Three charges, antisymmetric: a lower bound from the local energy, built term by term

Particles 1, 2 and 3 move with masses 1, 1 and 1 and charges −1, −1 and 2, and their centre of mass is at rest. The distances of 1 and 2 from 3 are a and b, and from each other u. Throughout, ∇² stands for Σ∇ᵢ²/mᵢ and ∇f·∇g for Σ∇ᵢf·∇ᵢg/mᵢ, summed over the moving particles. E is the lowest level with orbital angular momentum 0 whose spatial wave function is antisymmetric in 1 and 2. In units with ħ = 1, in which the Coulomb energy of unit charges at unit distance is 1,
  H = −∇²/2 + V, with V = −2/a − 2/b + 1/u.
A large variational calculation gives E ≈ −1.09343 (computed), and the continuum for this symmetry starts at −1. The task is to prove a lower bound without a basis set.

Use Hylleraas's coordinates s = a + b, t = a − b and u. Let p = ab, and let c = (a² + b² − u²)/(2ab) be the cosine of the angle at 3. So V = 1/u − 2s/p, and the configurations are |t| ≤ u ≤ s. The lowest state is unique and has no nodes beyond those that its symmetry forces, so it is χ times a function of s, t and u that is even in t, where χ = st. As ∇²χ = 0, ∇²(χf) = χΔf, where Δf = ∇²f + 2∇χ·∇f/χ. Then
  |∇s|² = 4 + 2c, |∇t|² = 4 − 2c, |∇u|² = 2, ∇s·∇t = 0, ∇s·∇u = s(1 − c)/u, ∇t·∇u = t(1 + c)/u, Δs = 8/s + 4s/p + 4c/s, Δt = 8/t − 4t/p − 4c/t, Δu = 8/u.

The local energy of φ = χ exp(−S) is
  W = Hφ/φ = V + ΔS/2 − |∇S|²/2.
For any state ψ of this form, integration by parts gives ⟨ψ|H − W|ψ⟩ = ∫|∇ψ − ψ∇φ/φ|²/2 ≥ 0, so E ≥ inf W (Barta's inequality). Here S must be finite inside the region. It may have cusps, but no kink across a surface, which would add a delta function to W. W is concave in the coefficients of S, so optimizing them is a convex problem with one constraint for each configuration, and only a few constraints are active. Adding a multiple of f to S changes W at the rate Δf/2 − ∇S·∇f. It can raise the best bound by at most its coefficient times the sum of these rates, weighted by the active constraints' Lagrange multipliers. Limits are for ε → 0⁺. Where W diverges, the constraint is that its leading coefficient is not negative, and the rates are those of that coefficient. The rates use the printed coefficients. Multipliers and optimized values are only computed. The multipliers add up to 1, apart from those where W diverges, and negligible ones are left out. “Proved” means that W ≥ the bound, with its denominators cleared, was verified rigorously for all configurations by Bernstein subdivision. Proved bounds are rounded down, and the gaps and their percentages come from the bounds and E as printed.

Start with S = αs + βu, for which
  W = 4α/s + (4β + 1)/u − 2α² − β² − αβs(1 − c)/u + 2(α − 1)s/p + 2αc/s − α²c.
With β = 0 and α = 1, E ≥ −3 is proved, which leaves a gap of 1.9 to the computed E.
At the optimum, the active constraints are:
  (1) s = 2/ε, t = 1/ε, u = 1/ε (both far away, in line on the same side of 3): W → −3α² − β², multiplier 1
  (2) s = 5 + ε, t = 5, u = 5 (particle 2 at 3, in line on the same side of 3): εW → 4α − 4, multiplier 1.5

Each new term comes from a scan of simple ones, with constants sized from the variational wave function. Every candidate in turn is added, with all the coefficients roughly optimized, and one is picked by how much of the gap it closes, with a penalty for a long Δf. The other candidates shown are sampled afterwards, favouring those that gain, but leaving out any that beat it or nearly tie. Pairs of the candidates shown are tried too, though some may be skipped. A pair is kept only if it looks clearly better than those tried that include the term picked and have no tiny coefficient. The search also tries dropping a term that it added earlier, or changing any constant in it. These tries are reported only when they are adopted.

Round 1. About 90 candidates are tried for a term γf, including these:
  f = ln(5 + a) + ln(5 + b), Δf = 4/(a(5 + a)) + 2(2 + c)/(s(5 + a)) + 2(2 − c)/(t(5 + a)) − 2/(5 + a)² + 4/(b(5 + b)) + 2(2 + c)/(s(5 + b)) + 2(c − 2)/(t(5 + b)) − 2/(5 + b)².
  f = t²/u, Δf = −4t²(2 + c)/u³ + 12(2 − c)/u − 8t²/(up).
  f = t²/(5 + s + u), Δf = 12(2 − c)/(5 + s + u) − 8t²/(p(5 + s + u)) − 4t²(2 + c)/(s(5 + s + u)²) − 4t²(3 + c)/(u(5 + s + u)²) − 4st²/(p(5 + s + u)²) + 4st²(1 − c)/(u(5 + s + u)³) + 4t²(3 + c)/(5 + s + u)³.
  f = t⁴/s³, Δf = 40t²(2 − c)/s³ + 12t⁴(2 + c)/s⁵ − 28t⁴/(s³p).
  f = t²/(20 + s + u), Δf = 12(2 − c)/(20 + s + u) − 8t²/(p(20 + s + u)) − 4t²(2 + c)/(s(20 + s + u)²) − 4t²(3 + c)/(u(20 + s + u)²) − 4st²/(p(20 + s + u)²) + 4st²(1 − c)/(u(20 + s + u)³) + 4t²(3 + c)/(20 + s + u)³.
  f = st²/(s² + t²), Δf = 4(3s² − t²)(s⁶ − 7s⁴t² + 2s⁴u² − 7s²t⁴ + t⁶ + 2t⁴u²)/(s(s² + t²)³(s² − t²)).
  f = t²u/(10 + s)³, Δf = 4t²(3 + c)/(u(10 + s)³) + 12u(2 − c)/(10 + s)³ − 8t²u/(p(10 + s)³) + 6st²(c − 1)/(u(10 + s)⁴) − 12t²u(2 + c)/(s(10 + s)⁴) − 12st²u/(p(10 + s)⁴) + 24t²u(2 + c)/(10 + s)⁵.
With all the coefficients optimized again:
  f | rates at (1), (2) | weighted sum | best γ | bound
  ln(5 + a) + ln(5 + b) | 0, 0.8 | 1.2 | 5.6 | −1.31
  t²/u | 0, −8 | −12 | −0.11 | −1.95
  t²/(5 + s + u) | 0.67, −3.1 | −4.0 | no gain (meaning under about 1% of what is left to gain)
  t⁴/s³ | 1.1, −28 | −41 | −0.037 | −2.44
  t²/(20 + s + u) | 0.67, −1.4 | −1.4 | no gain
  st²/(s² + t²) | 0.72, −2 | −2.3 | −0.19 | −2.64
  t²u/(10 + s)³ | 0, −0.089 | −0.13 | no gain
Keep ln(5 + a) + ln(5 + b), so that S = αs + βu + γ(ln(5 + a) + ln(5 + b)).
With γ = 5.6, β = 0.13 and α = 0.01, E ≥ −1.32 is proved, which leaves a gap of 0.23.
At the optimum, the active constraints are:
  (1) s = 10.39, t = 8.81, u = 8.81 (in line on the same side of 3): multiplier 0.63
  (2) s = 1/ε + 1.5, t = 1/ε, u = 1/ε + 1.5 (particle 1 far away, in line on opposite sides of 3): W → −α² − 2αβ − 4αγ/23 − β² − 4βγ/23 − 16γ²/529 + 8α/3 + 688γ/1587 − 8/3, multiplier 0.37
Constraint (2) lies on s = 1/ε + ℓ, t = 1/ε, u = 1/ε + ℓ for some ℓ, where
  W → 4(α − 1)/ℓ + 4γ/(ℓ(5 + 0.5ℓ)) − (3γ² + 4γ)/(4(5 + 0.5ℓ)²) − (α + β + 0.5γ/(5 + 0.5ℓ))².

Round 2. About 90 candidates are tried for a term δf, including these:
  f = u³/s², Δf = 12u(2 + c)/s² + 4u³(2 + c)/s⁴ − 8u³/(s²p).
  f = st²/(200 + s² + t²).
  f = ln(100 + a²) + ln(100 + b²), Δf = 12/(100 + a²) + 4a(2 + c)/(s(100 + a²)) + 4a(2 − c)/(t(100 + a²)) − 8a²/(100 + a²)² + 12/(100 + b²) + 4b(2 + c)/(s(100 + b²)) + 4b(c − 2)/(t(100 + b²)) − 8b²/(100 + b²)².
  f = st²/(s² + t²).
  f = s², Δf = 24 + 8s²/p + 12c. It makes ε²W → −12δ² at s = 1/ε + 5, t = 0, u = 5, so δ = 0.
  f = ln(2 + a) + ln(2 + b), Δf = 4/(a(2 + a)) + 2(2 + c)/(s(2 + a)) + 2(2 − c)/(t(2 + a)) − 2/(2 + a)² + 4/(b(2 + b)) + 2(2 + c)/(s(2 + b)) + 2(c − 2)/(t(2 + b)) − 2/(2 + b)².
  f = t²/(30 + s)³, Δf = 12(2 − c)/(30 + s)³ − 8t²/(p(30 + s)³) − 12t²(2 + c)/(s(30 + s)⁴) − 12st²/(p(30 + s)⁴) + 24t²(2 + c)/(30 + s)⁵.
With all the coefficients optimized again:
  f | rates at (1), (2) | weighted sum | best δ | bound
  u³/s² | 4.2, −6.6 | 0.20 | no gain
  st²/(200 + s² + t²) | −0.80, 0.13 | −0.46 | −0.45 | −1.183
  ln(100 + a²) + ln(100 + b²) | −0.10, 0.028 | −0.053 | −1.6 | −1.267
  st²/(s² + t²) | −1.1, 0.13 | −0.64 | −0.059 | −1.276
  ln(2 + a) + ln(2 + b) | −0.071, 0.078 | −0.016 | −1.5 | −1.287
  t²/(30 + s)³ | −0.00035, 0 | −0.00022 | −410 | −1.265
Keep st²/(200 + s² + t²), so that S = αs + βu + γ(ln(5 + a) + ln(5 + b)) + δst²/(200 + s² + t²).
With δ = −0.44, γ = 3.6, β = 0.09 and α = 0.28, E ≥ −1.185 is proved, which leaves a gap of 0.092.
At the optimum, the active constraints are:
  (1) s = 8.17, t = 6.03, u = 6.8 (70° apart as seen from 3): multiplier 0.88
  (2) s = 1/ε + 2.6, t = 1/ε, u = 1/ε + 2.6 (particle 1 far away, in line on opposite sides of 3): multiplier 0.12
  (3) s = ε + ε², t = ε, u = ε (both at 3, in line on the same side of 3): ε²W → 4α + 4γ/5 − 4, multiplier 0.13

Round 3. About 90 candidates are tried for a term ηf, including these:
  f = ln(2 + a) + ln(2 + b).
  f = 1/(5 + s + u), Δf = −4(2 + c)/(s(5 + s + u)²) − 8/(u(5 + s + u)²) − 4s/(p(5 + s + u)²) + 4(3 + c)/(5 + s + u)³ + 4s(1 − c)/(u(5 + s + u)³).
  f = ln(5 + s − u), Δf = 4(2 + c)/(s(5 + s − u)) − 8/(u(5 + s − u)) + 4s/(p(5 + s − u)) − 2(3 + c)/(5 + s − u)² + 2s(1 − c)/(u(5 + s − u)²).
  f = t²/(30 + u²), Δf = 12(2 − c)/(30 + u²) − 8t²/(p(30 + u²)) − 4t²(7 + 2c)/(30 + u²)² + 16t²u²/(30 + u²)³.
  f = t⁴/(3 + s)⁴, Δf = 40t²(2 − c)/(3 + s)⁴ − 16t⁴/(p(3 + s)⁴) − 16t⁴(2 + c)/(s(3 + s)⁵) − 16st⁴/(p(3 + s)⁵) + 40t⁴(2 + c)/(3 + s)⁶.
With all the coefficients optimized again:
  f | rates at (1), (2), (3) | weighted sum | best η | bound
  ln(2 + a) + ln(2 + b) | −0.226, −0.284, 2 | 0.027 | 0.27 | −1.179
  1/(5 + s + u) | 0.0021, 0, −0.16 | −0.019 | −12 | −1.160
  ln(5 + s − u) | −0.19, 0.31, 0.8 | −0.026 | −0.16 | −1.181
  t²/(30 + u²) | −0.028, 0, 0 | −0.025 | no gain
  t⁴/(3 + s)⁴ | 0.083, 0, 0 | 0.073 | 0.16 | −1.175
Keep 1/(5 + s + u), so that S = αs + βu + γ(ln(5 + a) + ln(5 + b)) + δst²/(200 + s² + t²) + η/(5 + s + u).
With η = −10, δ = −0.59, γ = 2.7, β = 0.055 and α = 0.361, E ≥ −1.162 is proved, which leaves a gap of 0.069.
At the optimum, the active constraints are:
  (1) s = 7.06, t = 5.32, u = 6.19 (86° apart as seen from 3): multiplier 0.81
  (2) s = 66.4, t = 63, u = 63 (in line on the same side of 3): multiplier 0.13
  (3) s = 20.3, t = 16, u = 20.3 (in line on opposite sides of 3): multiplier 0.06
  (4) s = 4.4 + ε, t = 4.4, u = 4.4 (particle 2 at 3, in line on the same side of 3): εW → 4α + 4γ/5 − 121δ/373 − 100η/4761 − 4, multiplier 0.041

Round 4. About 90 candidates are tried for a term ζf, including these:
  f = t²u/(30 + s)³, Δf = 4t²(3 + c)/(u(30 + s)³) + 12u(2 − c)/(30 + s)³ − 8t²u/(p(30 + s)³) + 6st²(c − 1)/(u(30 + s)⁴) − 12t²u(2 + c)/(s(30 + s)⁴) − 12st²u/(p(30 + s)⁴) + 24t²u(2 + c)/(30 + s)⁵.
  f = st²/(50 + s² + t²).
  f = su²/(500 + s² + t²).
  f = u³/(3 + s)², Δf = 36u/(3 + s)² + 12su(c − 1)/(3 + s)³ − 8u³(2 + c)/(s(3 + s)³) − 8su³/(p(3 + s)³) + 12u³(2 + c)/(3 + s)⁴.
  f = u²/(30 + s)², Δf = 20/(30 + s)² + 8s(c − 1)/(30 + s)³ − 8u²(2 + c)/(s(30 + s)³) − 8su²/(p(30 + s)³) + 12u²(2 + c)/(30 + s)⁴.
  f = u²/s, Δf = 4(4 + c)/s − 4u²/(sp).
  f = st²/(s² + t²).
With all the coefficients optimized again:
  f | rates at (1), (2), (3), (4) | weighted sum | best ζ | bound
  t²u/(30 + s)³ | 0.00014, 0.023, 0.010, −0.0045 | 0.0035 | 9.5 | −1.155
  st²/(50 + s² + t²) | −0.21, −0.11, 1.2, −0.87 | −0.15 | −0.16 | −1.148
  su²/(500 + s² + t²) | 0.038, 0.95, −1.2, 0.14 | 0.088 | no gain
  u³/(3 + s)² | 0.28, 5.9, −2.3, −1.7 | 0.79 | 0.020 | −1.154
  u²/(30 + s)² | 0.00055, 0.034, −0.017, −0.0038 | 0.0037 | 0.37 | −1.159
  u²/s | 0.25, 3.9, −2.1, −4 | 0.42 | 0.022 | −1.154
  st²/(s² + t²) | −0.40, −0.099, 1.3, −2 | −0.34 | −0.041 | −1.152
Keep st²/(50 + s² + t²), so that S = αs + βu + γ(ln(5 + a) + ln(5 + b)) + δst²/(200 + s² + t²) + η/(5 + s + u) + ζst²/(50 + s² + t²).
With ζ = −0.16, η = −9, δ = −0.3, γ = 2.9, β = 0.05 and α = 0.318, E ≥ −1.15 is proved, which leaves a gap of 0.057.
At the optimum, the active constraints are:
  (1) s = 7.23, t = 5.27, u = 6.3 (88° apart as seen from 3): multiplier 0.72
  (2) s = 6.5, t = 0.3, u = 5.2 (106° apart as seen from 3): multiplier 0.15
  (3) s = 57.3, t = 55, u = 55 (in line on the same side of 3): multiplier 0.13
  (4) s = 3.7 + ε, t = 3.7, u = 3.7 (particle 2 at 3, in line on the same side of 3): εW → 4α + 4γ/5 − 2738δ/11369 − 2738ζ/3869 − 25η/961 − 4, multiplier 0.074

Round 5. About 50 candidates are tried for a term κf, including these:
  f = u²/s.
  f = u³/(3 + s)².
  f = t²/s, Δf = 12(2 − c)/s − 12t²/(sp).
  f = t²/(10 + u), Δf = 12(2 − c)/(10 + u) − 8t²/(p(10 + u)) − 4t²(3 + c)/(u(10 + u)²) + 4t²/(10 + u)³.
  f = ln(3 + u), Δf = 8/(u(3 + u)) − 2/(3 + u)².
  f = u/(3 + s)², Δf = 8/(u(3 + s)²) + 4s(c − 1)/(u(3 + s)³) − 8u(2 + c)/(s(3 + s)³) − 8su/(p(3 + s)³) + 12u(2 + c)/(3 + s)⁴.
  f = 1/(50 + s + u), Δf = −4(2 + c)/(s(50 + s + u)²) − 8/(u(50 + s + u)²) − 4s/(p(50 + s + u)²) + 4(3 + c)/(50 + s + u)³ + 4s(1 − c)/(u(50 + s + u)³).
With all the coefficients optimized again:
  f | rates at (1), (2), (3), (4) | weighted sum | best κ | bound
  u²/s | 0.29, −0.070, 3.3, −4 | 0.33 | 0.017 | −1.144
  u³/(3 + s)² | 0.30, 0.015, 4.9, −1.3 | 0.76 | 0.024 | −1.139
  t²/s | 0.811, 2.11, −0.0481, −12 | 0.0062 | no gain
  t²/(10 + u) | 0.22, 0.90, −2.1, −2.2 | −0.14 | −0.065 | −1.145
  ln(3 + u) | −0.018, −0.078, 0.015, 0 | −0.023 | −0.80 | −1.137
  u/(3 + s)² | 0.0039, 0.0067, 0.0011, −0.098 | −0.0033 | −2.1 | −1.146
  1/(50 + s + u) | 0.0000387, 0.000379, 0.0000299, −0.00121 | −0.00000094 | no gain
Keep ln(3 + u), so that S = αs + βu + γ(ln(5 + a) + ln(5 + b)) + δst²/(200 + s² + t²) + η/(5 + s + u) + ζst²/(50 + s² + t²) + κ ln(3 + u).
With κ = −0.8, ζ = −0.18, η = −10, δ = −0.28, γ = 2.74, β = 0.126 and α = 0.34, E ≥ −1.139 is proved, which leaves a gap of 0.046.

In all, S = 0.34s + 0.126u + 2.74(ln(5 + a) + ln(5 + b)) − 0.28st²/(200 + s² + t²) − 10/(5 + s + u) − 0.18st²/(50 + s² + t²) − 0.8 ln(3 + u)
gives E ≥ −1.139. The gap is 2.4% of the first one, and 49% of the binding energy. Optimized, all the terms give −1.137, and leaving out one that was added earlier would give:
  without ln(5 + a) + ln(5 + b): −1.67
  without st²/(200 + s² + t²): −1.169
  without 1/(5 + s + u): −1.171
  without st²/(50 + s² + t²): −1.157